Casimir inequalities for a spin-(½, ½, 1) Heisenberg strip with three sites, one triangle and two squares per cell

Each cell n ∈ ℤ has spins aₙ, bₙ and cₙ of lengths ½, ½ and 1 (ħ = 1), and

H = Σₙ [aₙ·cₙ + aₙ·aₙ₊₁ + aₙ·bₙ₊₁ + bₙ·cₙ₊₁ + cₙ·bₙ₊₁ + cₙ·aₙ₊₂].

Bound the ground-state energy per cell, e, in exact rationals by adding angular momenta.

Bounds and percentage ranges are rounded outwards (lower ends down, upper ends up), but a fraction's decimal after ≈ is rounded to the nearest. The gap and percentages come from the printed bounds.

Averaged over n, let x = ⟨aₙ·cₙ⟩, y = ⟨aₙ·aₙ₊₁⟩, z = ⟨aₙ·bₙ₊₁⟩, u = ⟨bₙ·cₙ₊₁⟩, v = ⟨cₙ·bₙ₊₁⟩ and w = ⟨cₙ·aₙ₊₂⟩, so that e = x + y + z + u + v + w. A block here is two groups of spins, with one coupling inside each and one between them. The pairs in a group of total length A add up to [A(A + 1) − Σs(s + 1)]/2, and groups of lengths A ≥ B have a scalar product in [−B(A + 1), AB]. A block's lowest level is a linear inequality on the means, and a linear program combines these.

Single bonds give x ≥ −1, y ≥ −3/4, z ≥ −3/4, u ≥ −1, v ≥ −1 and w ≥ −1, so e ≥ −1 − 3/4 − 3/4 − 1 − 1 − 1 = −11/2 = −5.5.

Blocks of three spins:
- a₁·(c₁ + a₂) ≥ −½×(3/2 + 1), so x + y ≥ −5/4 (the last optimum had −7/4).
- With a₁ + b₂ of length 0 or 1, c₁·(a₁ + b₂) + 2 a₁·b₂ is at least 0 − 3/2 = −3/2 or −2 + 1/2 = −3/2, so x + 2z + v ≥ −3/2 (was −7/2).
- a₃·(c₁ + c₃) ≥ −½×(2 + 1), so x + w ≥ −3/2 (was −2).
- a₃·(c₁ + a₂) ≥ −½×(3/2 + 1), so y + w ≥ −5/4 (was −7/4).
- b₂·(c₁ + c₃) ≥ −½×(2 + 1), so u + v ≥ −3/2 (was −2).
Then e = (1/4)(x + y) + (1/2)(x + 2z + v) + (1/4)(x + w) + (3/4)(y + w) + (1/2)u + (1/2)(u + v) ≥ −5/16 − 3/4 − 3/8 − 15/16 − 1/2 − 3/4 = −29/8 = −3.625. An optimal point is x = −3/4, y = −1/2, z = −1/8, u = −1, v = −1/2, w = −3/4.

Blocks of four spins:
- a₃·(c₁ + a₂ + a₄) ≥ −½×(2 + 1), so 2y + w ≥ −3/2 (was −7/4).
Then e = (1/2)(x + 2z + v) + (1/2)(x + w) + (1/2)(2y + w) + (1/2)u + (1/2)(u + v) ≥ −3/4 − 3/4 − 3/4 − 1/2 − 3/4 = −7/2 = −3.5. An optimal point is x = −1/2, y = −1/4, z = −1/4, u = −1, v = −1/2, w = −1. Such blocks of five or six gain nothing in x, y, z, u, v and w alone.

Bring in the uncoupled p = ⟨bₙ·aₙ₊₁⟩ and q = ⟨bₙ·bₙ₊₂⟩, which must cancel in the end:
- a₃·(c₁ + a₂ + c₃ + a₄) ≥ −½×(3 + 1), so x + 2y + w ≥ −2.
- (b₁ + a₂ + c₂ + b₃)² ≥ 3/4 (spin ½ or more) puts its six pairs' sum at or above (3/4 − 3×3/4 − 2)/2, so x + z + u + v + p + q ≥ −7/4.
- With a₂ + b₃ of length 0 or 1, −2 b₁·(a₂ + b₃) + a₂·b₃ is at least 0 − 3/4 = −3/4 or −1 + 1/4 = −3/4, so z − 2p − 2q ≥ −3/4.
- With c₂ + b₃ of length ½ or 3/2, (b₁ + a₄)·(c₂ + b₃) + c₂·b₃ is at least −1 − 1 = −2 or −5/2 + 1/2 = −2, so u + v + w + p + q ≥ −2.
Then e = (1/2)(x + 2y + w) + (1/2)(x + z + u + v + p + q) + (1/2)(z − 2p − 2q) + (1/2)(u + v + w + p + q) ≥ −1 − 7/8 − 3/8 − 1 = −13/4 = −3.25. An optimal point is x = −1/2, y = −1/4, z = −1/4, u = −1, v = −1/4, w = −1, p = 1/4, q = 0.

Bring in the uncoupled r = ⟨aₙ·aₙ₊₂⟩ and t = ⟨bₙ·aₙ₊₃⟩, which must cancel in the end:
- With b₁ + a₂ + b₃ + a₄ of length 0, 1 or 2, 2 c₂·(b₁ + a₂ + b₃ + a₄) + b₁·a₂ + b₁·b₃ + b₁·a₄ + a₂·b₃ + a₂·a₄ + b₃·a₄ is at least 0 − 3/2 = −3/2, −4 − 1/2 = −9/2 or −6 + 3/2 = −9/2, so 2x + z + 2u + 2v + 2w + 2p + q + r + t ≥ −9/2.
- With a₁ + b₂ of length 0 or 1, −2 a₃·(a₁ + b₂) + a₁·b₂ is at least 0 − 3/4 = −3/4 or −1 + 1/4 = −3/4, so z − 2p − 2r ≥ −3/4.
- b₁·a₄ ≤ ½×½, so t ≤ 1/4.
Then e = (1/6)(x + 2y + w) + (1/4)(2x + z + 2u + 2v + 2w + 2p + q + r + t) + (1/3)(x + z + u + v + p + q) + (1/3)(2y + w) + (7/24)(z − 2p − 2q) + (1/8)(z − 2p − 2r) + (1/6)(u + v) − (1/4)t ≥ −1/3 − 9/8 − 7/12 − 1/2 − 7/32 − 3/32 − 1/4 − 1/16 = −19/6 ≈ −3.1667. An optimal point is x = −1/2, y = −5/12, z = −1/12, u = −1, v = −1/2, w = −2/3, p = 5/36, q = 7/36, r = 7/36, t = 1/4.

All two-group blocks of up to six among nine consecutive spins (ordered a₁, b₁, c₁, a₂, …), with 24 unknowns, give e ≥ −3.0538 from 23 inequalities, a separate certificate that is not printed. The uncoupled p, q, r and t were picked with hindsight, by trying subsets of the means in this program's certificate.

From above, take products of blocks in which two groups at full length are coupled to their least total spin. The projection theorem gives the moments, and a bond between blocks has their product. Periods of 1, 2 and 3 cells were searched.
- Single spins, repeated every two cells: point a₁, b₂, c₂ up and b₁, c₁, a₂ down. Then x = −1/2, y = −1/4, z = 1/4, u = −1/2, v = −1/2 and w = −1/2, so e ≤ −2.
- Pairs: nothing lower was found.
- Up to four spins, repeated every three cells: couple b₂ + a₃ + a₅ (spin 3/2) with c₃ to total spin ½, pointing down, so that, for example, ⟨b₂·c₃⟩ = −5/6, ⟨bᶻ₂⟩ = −5/18 and ⟨cᶻ₃⟩ = 1/3; couple c₂ + c₄ (spin 2) with b₃ + a₄ (spin 1) to total spin 1, pointing up, so that, for example, ⟨c₂·b₃⟩ = −3/4, ⟨cᶻ₂⟩ = 3/4 and ⟨bᶻ₃⟩ = −1/4; point b₁ down. Then x = (−3/4 − 5/24 − 5/6)/3 = −43/72, y = (2×5/72 + 25/324)/3 = 35/486, z = (2×5/72 + 5/36)/3 = 5/54, u = (−3/8 − 5/6 − 3/4)/3 = −47/72, v = (−5/24 − 3/4 − 1/6)/3 = −3/8 and w = (−5/24 − 3/4 − 5/6)/3 = −43/72, so e ≤ −500/243 ≈ −2.0576.

Numerically, locally translation-invariant density matrices on 9 spins certify e ≥ −2.942 (0.4 s for the best cluster tried), and a matrix-product state of bond dimension 32 certifies e ≤ −2.783 (2 s). The gap between the rational bounds −3.0538 (from all two-group blocks) and −500/243 is 0.996, about 36% of |e| ≈ 2.783. By the numerical bounds, the rational lower bound's own error is 11 to 28% of that gap.

The matrix-product state has x = −0.587, y = −0.249, z = 0.132, u = −0.757, v = −0.635, w = −0.688, p = 0.230, q = 0.172, r = 0.178 and t = 0.197 (uncertified). Its excess over −19/6, which includes its own error, is the sum of each inequality's slack times its multiplier:

inequality | slack | multiplier | product
x + 2y + w ≥ −2 | 0.227 | 1/6 | 0.038
2x + z + 2u + 2v + 2w + 2p + q + r + t ≥ −9/2 | 0.305 | 1/4 | 0.076
x + z + u + v + p + q ≥ −7/4 | 0.305 | 1/3 | 0.102
2y + w ≥ −3/2 | 0.314 | 1/3 | 0.105
z − 2p − 2q ≥ −3/4 | 0.078 | 7/24 | 0.023
z − 2p − 2r ≥ −3/4 | 0.066 | 1/8 | 0.008
u + v ≥ −3/2 | 0.108 | 1/6 | 0.018
t ≤ 1/4 | 0.053 | 1/4 | 0.013

These products, from the rounded means, add up to 0.383.

With coupling J on the w bonds, e = x + y + z + u + v + Jw. Keep to coupled pairs. Other blocks then matter too:
- a₂·(a₁ + c₂ + a₃) ≥ −½×(2 + 1), so x + 2y ≥ −3/2.

J | optimal x, y, z, u, v, w | e ≥
0 to 1/2 | −1/2, −1/2, −1/4, −1, −1/2, −1/2 | −11/4 − (1/2)J
1/2 to 4 | −1/2, −1/4, −1/4, −1, −1/2, −1 | −5/2 − J